A lower bound worked in full for H₂AlOH with Al–H2 at 2.3 Å, (4e, 4o)

The model geometry is planar C2v, with these bond lengths in Å: Al–O 1.67; O–H1 0.95; Al–H2, Al–H3 1.59. Angles: Al–O–H1 180°, H2–Al–O 119°. From there Al–H2 is set to 2.3 Å, the pieces moving rigidly. H is the Coulomb Hamiltonian of 4 electrons in the 4 natural orbitals of a ¹A′ CASSCF/cc-pVDZ solution, with 10 inner orbitals (9 a′, 1 a″) kept full.

Orbitals (Cs labels; main atomic weights; outer means beyond the valence shells):
1 (a″): O 2pπ
2 (a′): σ(Al–H2); H2 1s 57%, Al 3p 25%
3 (a′): σ*(Al–H2); H2 1s 42%, Al 3s 26%
4 (a″): partly outer O p

With E_pq = Σ_σ a†_pσ a_qσ, and leaving out the constant energy of the nuclei and inner orbitals, H = Σ h_pq E_pq + ½ Σ (pq|rs)(E_pq E_rs − δ_qr E_ps). The integrals below, rounded to whole millihartrees (mEh), define this finite model, whose lower bounds say nothing about the continuum. Those not related to them by permutation symmetry are zero.
h₁₁ = −1556, h₂₂ = −1172, h₃₃ = −926, h₄₄ = −598, h₁₄ = −199, h₂₃ = 9
(11|11) = 685, (22|22) = 445, (33|33) = 446, (44|44) = 546, (11|22) = 183, (11|33) = 203, (11|44) = 591, (22|33) = 432, (22|44) = 191, (33|44) = 212
(12|12) = 1, (13|13) = 2, (14|14) = 159, (23|23) = 133, (24|24) = 3, (34|34) = 5
(11|14) = 203, (11|23) = 39, (12|13) = 1, (12|24) = −1, (12|34) = −1, (13|24) = −1, (13|34) = −1, (14|22) = −4, (14|23) = 1, (14|33) = −2, (14|44) = 169, (22|23) = −83, (23|33) = −74, (23|44) = 41, (24|34) = 4

Enclose its lowest singlet energy E by a trial state and a certificate short enough to check.

Energy bounds are rounded outwards (lower ones down, upper ones up), and floors on eigenvalues and the certificate's constant are rounded down. Gaps come from the printed energies.

The determinant Φ with occupations |2200⟩ has E₀ = 2h₁₁ + 2h₂₂ + (11|11) + (22|22) + 4(11|22) − 2(12|12) = −3596. These orthogonal functions have its spin:
E₃₂²Φ/2, with coupling to Φ (23|23) = 133, lies −2h₂₂ + 2h₃₃ − (22|22) + (33|33) − 4(11|22) + 4(11|33) + 2(12|12) − 2(13|13) = 571 above it
E₄₁²Φ/2, with coupling to Φ (14|14) = 159, lies −2h₁₁ + 2h₄₄ − (11|11) + (44|44) − 4(11|22) + 4(22|44) + 2(12|12) − 2(24|24) = 1805 above it
E₃₁²E₄₂²Φ/4, with coupling to Φ 0
On Φ and these, H − E₀ has the lower triangle [0; 133, 571; 159, 0, 1805; 0, 159, 133, 2378]. The coefficients 1, −0.22, −0.09, 0.02 give E ≤ −3596 − 45.8099/1.0569 ≤ −3639.34. Full CI, which is numerically exact, gives E ≤ −3639.369, so the correlation energy E₀ − E is 43.369 mEh.

On 4 electrons, H is a sum over pairs of K = (h + h′)/3 + v, where h and h′ act on the pair's two electrons and v is their repulsion. A singlet has on average 3 singlet and 3 triplet pairs. Each costs at least K's lowest eigenvalue for its spin (the D condition). The normalized pair 11 has 2×(−1556)/3 + 685 = −352.3, and 12 has (−1556 − 1172)/3 + 183 ± 1. Here are K's blocks, as rounded lower triangles, each with a floor on its eigenvalues that was proved by exact elimination.
Singlet 11, 14, 22, 23, 33, 44: [−352.3; 193.3, 32.0; 1.0, −1.4, −336.3; 1.4, −2.0, −113.1, −134.3; 2.0, −1.4, 133.0, −100.4, −171.3; 159.0, 145.2, 3.0, 5.7, 5.0, 147.3] ≥ −448.5
Singlet 12, 13, 24, 34: [−725.3; 43.0, −622.3; −71.3, 0, −396.0; 0, −69.3, 48.0, −291.0] ≥ −755.8
Triplet 12, 13, 24, 34: [−727.3; 41.0, −626.3; 69.3, −2.0, −402.0; −2.0, 67.3, 40.0, −301.0] ≥ −756.5
Triplet 14: −286.0
Triplet 23: at least −400.4
So E ≥ −3×755.8 − 3×756.5 = −4536.9, a gap of 2070% of the correlation energy.

Holes give the Q condition. The full shell has the Fock elements F₁₁ = −1556 + 685 + 2×183 − 1 + 2×203 − 2 + 2×591 − 159 = 921, F₂₂ = −1172 + 445 + 2×183 − 1 + 2×432 − 133 + 2×191 − 3 = 748, F₃₃ = −926 + 446 + 2×203 − 2 + 2×432 − 133 + 2×212 − 5 = 1074, F₄₄ = −598 + 546 + 2×591 − 159 + 2×191 − 3 + 2×212 − 5 = 1769, F₁₄ = 163 and F₂₃ = 7, and the energy tr(h + F) = 260. Its 4 holes have −F for h and the same repulsion, and form 3 singlet and 3 triplet pairs.
Singlet 11, 14, 22, 23, 33, 44: [71.0; 210.2, −146.7; 1.0, −1.4, −53.7; 1.4, −2.0, −120.7, −42.3; 2.0, −1.4, 133.0, −108.0, −270.0; 159.0, 162.2, 3.0, 5.7, 5.0, −633.3] ≥ −695.2
Singlet 12, 13, 24, 34: [−372.3; 37.7, −460.0; −59.3, 0, −645.0; 0, −57.3, 42.7, −730.7] ≥ −760.0
Triplet 12, 13, 24, 34: [−374.3; 35.7, −464.0; 57.3, −2.0, −651.0; −2.0, 55.3, 34.7, −740.7] ≥ −763.8
Triplet 14: at least −464.7
Triplet 23: at least −308.4
So E ≥ 260 − 3×760.0 − 3×763.8 = −4311.4, a gap of 1550%.

Subtracting squares first does better. Let γ_pq = ⟨E_pq⟩ and Γ_pq,rs = Σ_στ ⟨a†_pσ a†_qτ a_sτ a_rσ⟩ = Γ_qp,sr = Γ_rs,pq in a real state, so that ⟨H⟩ = Σ h_pq γ_pq + ½ Σ (pr|qs) Γ_pq,rs. ‖B‖² is ⟨B†B⟩ summed over any spin components, P†_pq = a†_p↑a†_q↓ + a†_q↑a†_p↓ (one term if p = q), and σ_pq = a†_p σ a_q with Pauli's matrices.
s₁ = ‖P†₁₁ + 0.09P†₄₄ − 0.01P†₃₃‖² = 1.0082 − γ₁₁ − 0.0001γ₃₃ − 0.0081γ₄₄ + 0.5Γ₁₁,₁₁ + 0.00005Γ₃₃,₃₃ + 0.00405Γ₄₄,₄₄ − 0.01Γ₁₁,₃₃ + 0.09Γ₁₁,₄₄ − 0.0009Γ₃₃,₄₄
s₂ = ‖P†₁₁ + 0.89P†₁₄ + 0.09P†₄₄‖² = 2.5923 − 1.7921γ₁₁ − 0.8002γ₄₄ − 1.9402γ₁₄ + 0.5Γ₁₁,₁₁ + 0.7921Γ₁₄,₁₄ + 0.7921Γ₁₄,₄₁ + 0.00405Γ₄₄,₄₄ + 1.78Γ₁₁,₁₄ + 0.09Γ₁₁,₄₄ + 0.1602Γ₁₄,₄₄
s₃ = ‖P†₂₂ − 0.4P†₂₃ + 0.22P†₃₃‖² = 1.3684 − 1.16γ₂₂ − 0.2084γ₃₃ + 0.976γ₂₃ + 0.5Γ₂₂,₂₂ + 0.16Γ₂₃,₂₃ + 0.16Γ₂₃,₃₂ + 0.0242Γ₃₃,₃₃ − 0.8Γ₂₂,₂₃ + 0.22Γ₂₂,₃₃ − 0.176Γ₂₃,₃₃
s₄ = ‖σ₁₄ − 0.09σ₄₁‖² = 0.0243γ₁₁ + 3γ₄₄ − 2.0162Γ₁₄,₁₄ − 1.0081Γ₁₄,₄₁ + 0.54Γ₁₁,₄₄
s₅ = ‖E₂₃ + 0.22E₃₂ + 0.03E₄₁‖² = 0.0009γ₁₁ + 0.0484γ₂₂ + γ₃₃ + 0.0009Γ₁₄,₄₁ + 1.0484Γ₂₃,₃₂ + 0.06Γ₁₂,₄₃ + 0.0132Γ₁₃,₄₂ + 0.44Γ₂₂,₃₃
s₆ = ‖E₁₃ + 0.5E₁₂‖² = 0.25γ₂₂ + γ₃₃ + γ₂₃ + 0.25Γ₁₂,₂₁ + Γ₁₃,₃₁ + Γ₁₂,₃₁

In ⟨H⟩ − 276.7s₁ − 215.8s₂ − 256s₃ − 150.2s₄ − 63s₅ − 2s₆, these coefficients change:
constant: −1.0082×276.7 − 2.5923×215.8 − 1.3684×256 ≥ −1188.7
γ₁₁: −1556 + 276.7 + 1.7921×215.8 − 0.0243×150.2 − 0.0009×63 ≈ −896.27
γ₂₂: −1172 + 1.16×256 − 0.0484×63 − 0.25×2 ≈ −878.59
γ₃₃: −926 + 0.0001×276.7 + 0.2084×256 − 63 − 2 ≈ −937.62
γ₄₄: −598 + 0.0081×276.7 + 0.8002×215.8 − 3×150.2 ≈ −873.68
γ₁₄: −398 + 1.9402×215.8 ≈ 20.7
γ₂₃: 18 − 0.976×256 − 2 ≈ −233.86
Γ₁₁,₁₁: 342.5 − 0.5×276.7 − 0.5×215.8 = 96.25
Γ₁₂,₂₁: 1 − 0.25×2 = 0.5
Γ₁₃,₃₁: 2 − 2 = 0
Γ₁₄,₁₄: 591 − 0.7921×215.8 + 2.0162×150.2 ≈ 722.9
Γ₁₄,₄₁: 159 − 0.7921×215.8 + 1.0081×150.2 − 0.0009×63 ≈ 139.42
Γ₂₂,₂₂: 222.5 − 0.5×256 = 94.5
Γ₂₃,₂₃: 432 − 0.16×256 = 391.04
Γ₂₃,₃₂: 133 − 0.16×256 − 1.0484×63 ≈ 25.99
Γ₃₃,₃₃: 223 − 0.00005×276.7 − 0.0242×256 ≈ 216.79
Γ₄₄,₄₄: 273 − 0.00405×276.7 − 0.00405×215.8 ≈ 271.01
Γ₁₁,₁₄: 406 − 1.78×215.8 ≈ 21.88
Γ₁₁,₃₃: 2 + 0.01×276.7 ≈ 4.77
Γ₁₁,₄₄: 159 − 0.09×276.7 − 0.09×215.8 − 0.54×150.2 ≈ 33.57
Γ₁₂,₃₁: 2 − 2 = 0
Γ₁₂,₄₃: 2 − 0.06×63 = −1.78
Γ₁₃,₄₂: 2 − 0.0132×63 ≈ 1.17
Γ₁₄,₄₄: 338 − 0.1602×215.8 ≈ 303.43
Γ₂₂,₂₃: −166 + 0.8×256 = 38.8
Γ₂₂,₃₃: 133 − 0.22×256 − 0.44×63 = 48.96
Γ₂₃,₃₃: −148 + 0.176×256 ≈ −102.94
Γ₃₃,₄₄: 5 + 0.0009×276.7 ≈ 5.25
Sharing each, unrounded, among its equal moments gives new integrals, and a new K.
Singlet 11, 14, 22, 23, 33, 44: [−405.01; 20.35, 272.34; 1.00, −1.41, −396.73; 1.41, −2.00, −27.68, −188.37; 4.77, −1.41, 48.96, −127.91, −191.50; 33.57, 219.43, 3.00, 5.66, 5.25, −40.44] ≥ −408.37
Singlet 12, 13, 24, 34: [−408.12; 0.02, −408.30; −1.55, −0.42, −390.09; −1.89, 0.45, 6.02, −386.77] ≥ −408.37
Triplet 12, 13, 24, 34: [−409.12; 0.02, −408.30; −0.45, −1.58, −396.09; −0.11, −2.45, −1.98, −396.77] ≥ −409.20
Triplet 14: at least −6.51
Triplet 23: at least −240.36
So E ≥ −1188.7 − 3×408.37 − 3×409.20 = −3641.41, a gap of 4.7%, and with the short trial state −3641.41 ≤ E ≤ −3639.34.

What each square buys, with the weights optimized afresh each time:
square | E ≥ with those up to it | E ≥ with all but it
s₁ | −4081 | −3805.2
s₂ | −3802.2 | −3895
s₃ | −3656.9 | −3796.1
s₄ | −3650.8 | −3654.8
s₅ | −3642.5 | −3650.8
s₆ | −3641.2 | −3642.5

A semidefinite program over all squares of aa, a†a† and a†a (DQG) certifies −3639.398 (a gap of 0.067%, in 0.03 s). Adding T1 and T2′, the sums of two squares of cubic operators whose three-electron terms cancel, gives −3639.370 (exact but for rounding).